He₂³⁺ at a bond length of 0.8 in a magnetic field of 3: from a local energy fitted at a few configurations to a proof

An electron moves around two fixed nuclei on the z axis: A, of charge 2, at z = −0.4, and B, of charge 2, at z = 0.4. Its distances are a from A, b from B and ρ from the axis. A magnetic field of strength 3 is parallel to z. In the symmetric gauge, and with spin left out, it adds 3²/8 times the squared distance from the axis. E is the lowest level with angular momentum 0 about the z axis. In atomic units, without the constant Coulomb energy between A and B,
  H = −∇²/2 + V, with V = −2/a − 2/b + 9ρ²/8.
A large variational calculation gives E ≈ −4.58200 (computed), and the continuum starts at 1.5. The task is to prove a lower bound without a basis set.

Use the prolate spheroidal coordinates λ = 5(a + b)/4 and μ = 5(a − b)/4, and let p = λ² − μ², so that λ ≥ 1, −1 ≤ μ ≤ 1 and V = 9(1 − μ²)(λ² − 1)/50 − 10λ/p. The lowest state is unique and has no nodes, so it is a function of λ and μ that is even in μ. With Δ = ∇²,
  |∇λ|² = 25(λ² − 1)/(4p), |∇μ|² = 25(1 − μ²)/(4p), ∇λ·∇μ = 0, Δλ = 25λ/(2p), Δμ = −25μ/(2p).

The local energy of φ = exp(−S) is
  W = Hφ/φ = V + ΔS/2 − |∇S|²/2.
For any state ψ of this form, integration by parts gives ⟨ψ|H − W|ψ⟩ = ∫|∇ψ − ψ∇φ/φ|²/2 ≥ 0, so E ≥ inf W (Barta's inequality). Here S must be finite inside the region. It may have cusps, but no kink across a surface, which would add a delta function to W. It is easy to choose the coefficients that maximize the lowest W on a sample of configurations, but that proves nothing, since the optimum tends to push W down wherever it is not sampled. So minimize W numerically to find a counterexample, a simple configuration where W is lower, add it to the sample, and optimize again. The coefficients are rounded one at a time, optimizing the rest again. Rounding can lower W a little. The final bound is a round number just below inf W, and its gap to E comes from the printed numbers. Where W can diverge, the constraint is that its leading coefficient is not negative. Limits are for ε → 0⁺.

Take S = αλ + βμ² + γμ²/λ, for which
  W = 25γ(1 − μ²)/(4λp) + 25γμ²(λ² − 1)/(4λ³p) + 25β(1 − μ²)/(4p) + 9(1 − μ²)(λ² − 1)/50 + 5(5α − 8)λ/(4p) − 75γμ²/(4λp) − 25βμ²/(2p) − 25(α − γμ²/λ²)²(λ² − 1)/(8p) − 25(1 − μ²)(2γμ/λ + 2βμ)²/(8p).
The last two terms of S were picked by scanning about 25 simple ones, with constants sized from the variational wave function. That scan already optimized S over all configurations, and proved E ≥ −4.83 with
  S = 1.19λ − 0.36μ² + 0.1μ²/λ.
Here the coefficients are found again from a sample, and the known optimum's gap to E sets how finely to round, and when to stop.

Begin with a sample of typical configurations, drawn at random from the variational wave function and moved to the nearest points of a coarse grid:
  λ = 1.2, μ = 0 (in the midplane): W ≈ −8.254 + 5.208α + 4.34β + 3.617γ − (0.9772α)²
  λ = 1.5, μ = 0.5 (0.40 from B): W ≈ −7.331 + 4.688α + 0.7813β + 0.2894γ − (1.398α − 0.1553γ)² − (1.083β + 0.7217γ)²
  λ = 1.5, μ = 0 (in the midplane): W = −125α²/72 + 25α/6 + 25β/9 + 50γ/27 − 773/120
  λ = 3, μ = 0 (in the midplane): W = −25α²/9 + 25α/12 + 25β/36 + 25γ/108 − 142/75

Round 1. The best coefficients for the sample are about γ = 3.7, β = −2 and α = 1.158, and the lowest W in it is then −3.74. That is above the computed E, so W must be lower somewhere else.
A counterexample is λ = 1 + ε, μ = 1 (at B), where
  εW → 25α/8 − 25β/4 − 75γ/8 − 5.
With these coefficients that is −24, so W → −∞. Add it to the sample.

Round 2. The best coefficients for the sample are about γ = −0.45, β = 0.47 and α = 1.2, and the lowest W in it is then −4.55. That is above the computed E, so W must be lower somewhere else.
A counterexample is λ = 1.03, μ = 1 (on the axis, 0.012 from B), where
  W ≈ −169.1 + 105.7α − 205.3β − 293.2γ − (1.768α − 1.666γ)².
With these coefficients that is −15.1. Add it to the sample.

Round 3. The best coefficients for the sample are about γ = −0.49, β = 0.47 and α = 1.2, and the lowest W in it is then −4.58.
A counterexample is λ = 1.2, μ = 1 (on the axis, 0.080 from B), where
  W ≈ −27.27 + 17.05α − 28.41β − 31.89γ − (1.768α − 1.228γ)².
With these coefficients that is −11.96. Add it to the sample.

Round 4. The best coefficients for the sample are about γ = 0.063, β = −0.25 and α = 1.33, and the lowest W in it is then −4.74.
A counterexample is λ = 3, μ = 1 (on the axis, 0.80 from B), where
  W ≈ −3.75 + 2.344α − 1.563β − 0.5498γ − (1.768α − 0.1964γ)².
With these coefficients that is −5.75. Add it to the sample.

Round 5. The best coefficients for the sample are about γ = 0.043, β = −0.284 and α = 1.161, and the lowest W in it is then −4.79.
A counterexample is λ = 1, μ = 0.9995 (between A and B, 0.00020 from B), where
  W ≈ −10002.5 + 6251.563α − 12484.38β − 18729.69γ − (3.533766β + 3.533766γ)².
With these coefficients that is −4.98. Add it to the sample.

Round 6. The best coefficients for the sample are about γ = 0.043, β = −0.284 and α = 1.162, and the lowest W in it is then −4.79.
A counterexample is λ = 1.4, μ = 0.9 (0.20 from B), where
  W ≈ −12.14 + 7.609α − 7.772β − 7.156γ − (1.615α − 0.6675γ)² − (1.293β + 0.9238γ)².
With these coefficients that is −4.92. Add it to the sample.

Round 7. The best coefficients for the sample are about γ = 0.067, β = −0.314 and α = 1.174, and the lowest W in it is then −4.80.
A counterexample is λ = 1.5, μ = 0.8 (0.28 from B), where
  W ≈ −9.236 + 5.823α − 3.571β − 3.117γ − (1.558α − 0.4431γ)² − (1.337β + 0.8916γ)².
With these coefficients that is −4.85. Add it to the sample.

Round 8. The best coefficients for the sample are about γ = 0.087, β = −0.34 and α = 1.185, and the lowest W in it is then −4.81.
No configuration is much lower now. With S = 1.185λ − 0.34μ² + 0.087μ²/λ, the inequality W ≥ −4.84, with its denominators cleared, was verified rigorously for all configurations by Bernstein subdivision. That proves E ≥ −4.84, which leaves a gap of 0.26 to the computed E. This bound is worse than the −4.83 that the scan had already proved. Without rounding, the lowest W in the sample could reach −4.81 (computed). So no coefficients can give more than about that, and the rest of the gap needs more terms.